Lehmann's bounds on four ¹Σ⁺ levels of LiH₂³⁺ (line with spacings R and 3R/2, R = 1.25 bohr)

Two electrons move in the continuum around fixed nuclei: Li, H(1) and H(2) lie on a line in that order, with spacings R and 3R/2, where R = 1.25. In atomic units Ĥ = h₁ + h₂ + 1/r₁₂, with h = −∇²/2 − 3/r_Li − 1/r_H(1) − 1/r_H(2). Energies omit the nuclear repulsion, 3/1.25 + 1/1.875 + 3/3.125 ≈ 3.893. The point group is C∞v, of whose rotations about the z axis only multiples of 45° are used to sort the states. In the sector ¹Σ⁺ (totally symmetric), the levels are E₀ ≤ E₁ ≤ …, with each multiplet counted once. Enclose the lowest few together.

Energy bounds are rounded outwards (lower ones and ρ down, upper ones up), and certified gaps are rounded up. Heights above E₀ and their percentages come from the printed bounds.

The states of h below −0.56 are counted by the eigenvalues above 1 of its Birman–Schwinger kernel. Expanding that in 1950 Sturmians, with a bound on the rest, shows that eigenvalue number 32 is at most 0.981, so there are only 31: 11×σ + 6×π + 3×δ + φ. Gaussian orbitals |i⟩ approximate those, and 5×σ + 2×π + δ more allow for correlation. Bounds on their residuals prove h ≥ Σ eᵢ|i⟩⟨i| − 0.56(1 − P), where P projects on all 42. These are the main ones used below, with their radius about the centre of charge, their mean inverse distance from each kind of centre (which shows where they sit) and their e:

orbital | √⟨r²⟩ | ⟨1/r_Li⟩ | ⟨1/r_H(1)⟩ | ⟨1/r_H(2)⟩ | e
1σ | 1.01 | 2.98 | 0.84 | 0.33 | −5.640
2σ | 1.20 | 0.88 | 1.43 | 0.54 | −2.774
3σ | 2.28 | 0.64 | 0.58 | 0.66 | −1.860
4σ | 2.3 | 0.66 | 0.52 | 0.73 | −1.768
5σ | 2.8 | 0.47 | 0.57 | 0.33 | −1.257
6σ | 3.4 | 0.43 | 0.45 | 0.50 | −0.964
7σ | 4.1 | 0.39 | 0.32 | 0.27 | −0.939

Without repulsion a configuration has its bare energy, the sum of its e. A state with an electron outside P is only known to lie above −5.640 − 0.56 = −6.200, a ceiling on every bound from these orbitals. Bazley's projection restores part of the repulsion: by Cauchy–Schwarz, 1/r₁₂ is at least the operator that is (Q r₁₂ Q)⁻¹ on a set Q of configurations and 0 elsewhere, so that replacement lowers every level.

Alone in Q, a configuration is lifted by 1/⟨r₁₂⟩, which is less than its true ⟨1/r₁₂⟩, while the others stay at their bare energies. The lowest few are:

sector | configuration | bare | ⟨r₁₂⟩ | bare + 1/⟨r₁₂⟩ | ⟨1/r₁₂⟩
¹Σ⁺ | (1σ)² | −5.640 − 5.640 = −11.280 | 0.7351 | −9.92 | 1.86
¹Σ⁺ | 1σ 2σ | −5.640 − 2.774 = −8.414 | 1.540 | −7.76 | 0.888
¹Σ⁺ | 1σ 3σ | −5.640 − 1.860 = −7.500 | 2.242 | −7.05 | 0.650
¹Σ⁺ | 1σ 4σ | −5.640 − 1.768 = −7.408 | 2.419 | −6.99 | 0.606
¹Σ⁺ | 1σ 5σ | −5.640 − 1.257 = −6.897 | 2.664 | −6.52 | 0.471
¹Σ⁺ | 1σ 6σ | −5.640 − 0.964 = −6.604 | 3.433 | −6.31 | 0.438
¹Σ⁺ | 1σ 7σ | −5.640 − 0.939 = −6.579 | 3.639 | −6.30 | 0.378

That projection supplies a ρ ≤ Eₙ. Take the lowest n Ritz functions ψ of K correlated Gaussians, with upper bounds λ and residuals r = (Ĥ − λ)ψ. If their matrix of (Ĥ − x)(Ĥ − ρ) has k negative eigenvalues, then at least k levels lie between x and ρ, so Eₙ₋ₖ > x. That is Lehmann's bound. Even with half its kinetic energy, h is certified to stay above −11. So with T the electrons' kinetic energy and any s > 0, Ĥ + c ≥ (T + s)/2 for c = 22 + s/2. Dividing the product by Ĥ + c gives a weighted bound, in which (ρ + c)μ takes the place of ‖r‖² when x is near λ, for a certified μ ≥ 2⟨r|(T + s)⁻¹|r⟩. For comparison, "one by one" estimates the gap from applying that to single functions from the top down, each taking as its ρ the better of the result for the level above and Bazley's bound on it.

¹Σ⁺ has 16·17/2 (σ⊗σ) + 8·9/2 (π⊗π) + 4·5/2 (δ⊗δ) + 1·2/2 (φ⊗φ) = 183 configurations. With Q made from the lowest orbitals:

orbitals | size of Q | E₀ ≥ | E₁ ≥ | E₂ ≥ | E₃ ≥ | E₄ ≥
1 | 1 | −9.920 | −8.414 | −7.500 | −7.408 | −6.897
2 | 3 | −9.898 | −7.739 | −7.500 | −7.408 | −6.897
4 | 4 | −9.894 | −7.737 | −7.500 | −7.408 | −6.897
5 | 7 | −9.888 | −7.726 | −7.408 | −7.006 | −6.897
8 | 13 | −9.861 | −7.716 | −7.054 | −6.897 | −6.868
13 | 22 | −9.858 | −7.713 | −7.052 | −6.867 | −6.604
18 | 47 | −9.847 | −7.705 | −7.032 | −6.852 | −6.506
31 | 94 | −9.842 | −7.702 | −7.027 | −6.847 | −6.500
37 | 130 | −9.821 | −7.695 | −7.023 | −6.842 | −6.492
42 | 183 | −9.707 | −7.659 | −6.992 | −6.806 | −6.488

Take n = 4, ρ = −6.488, s = 5 and c = 24.5. In brackets is each Ritz value's gap to its weighted lower bound, with both rounded outwards:

K | λ₀ | λ₁ | λ₂ | λ₃ | seconds
8 | −9.393 (10.295) | −7.402 (10.171) | −6.719 (5.750) | −6.610 (4.742) | 0.5
16 | −9.539 (2.091) | −7.564 (3.207) | −6.894 (3.098) | −6.730 (2.454) | 0.8
32 | −9.564 (0.119) | −7.614 (0.844) | −6.948 (1.026) | −6.766 (1.091) | 1.7
64 | −9.571 (0.016) | −7.626 (0.067) | −6.968 (0.218) | −6.776 (0.234) | 4.1
128 | −9.5725 (0.0019) | −7.6285 (0.0084) | −6.970 (0.030) | −6.778 (0.024) | 12
256 | −9.57260 (0.00025) | −7.62871 (0.00100) | −6.9710 (0.0033) | −6.7785 (0.0036) | 44

At K = 256, the certified gaps compare with the estimates from the matrix's diagonal alone:

level | ‖r‖²/(ρ − λ) | unweighted gap | μ(ρ + c)/(ρ − λ) | weighted gap | one by one
E₀ | 0.909/3.08460 ≈ 0.29 | 1.2 | 3.99×10⁻⁵·18.012/3.08460 ≈ 0.00023 | 0.00025 | 0.00035
E₁ | 0.699/1.14071 ≈ 0.61 | 2.3 | 6.31×10⁻⁵·18.012/1.14071 ≈ 0.0010 | 0.00100 | 0.0017
E₂ | 0.911/0.4830 ≈ 1.9 | 1.9 | 8.44×10⁻⁵·18.012/0.4830 ≈ 0.0031 | 0.0033 | 0.0079
E₃ | 1.13/0.2905 ≈ 3.9 | 1.5 | 5.69×10⁻⁵·18.012/0.2905 ≈ 0.0035 | 0.0036 | 0.0035

Unweighted, λ − ‖r‖²/(ρ − λ) is lower for the top function (about −10.68) than for the first (−9.86), and counting down from ρ gives the lowest bound to E₀.

level | leading configurations (uncertified) | best enclosure | height above E₀
E₀ | (1σ)² 96% | [−9.57285, −9.57260] | —
E₁ | 1σ 2σ 87%, 1σ 4σ 5% | [−7.62971, −7.62871] | [1.94289, 1.94414] (±0.032%)
E₂ | 1σ 3σ 58%, 1σ 4σ 26% | [−6.9743, −6.9710] | [2.59830, 2.60185] (±0.068%)
E₃ | 1σ 4σ 57%, 1σ 3σ 27% | [−6.7821, −6.7785] | [2.79050, 2.79435] (±0.069%)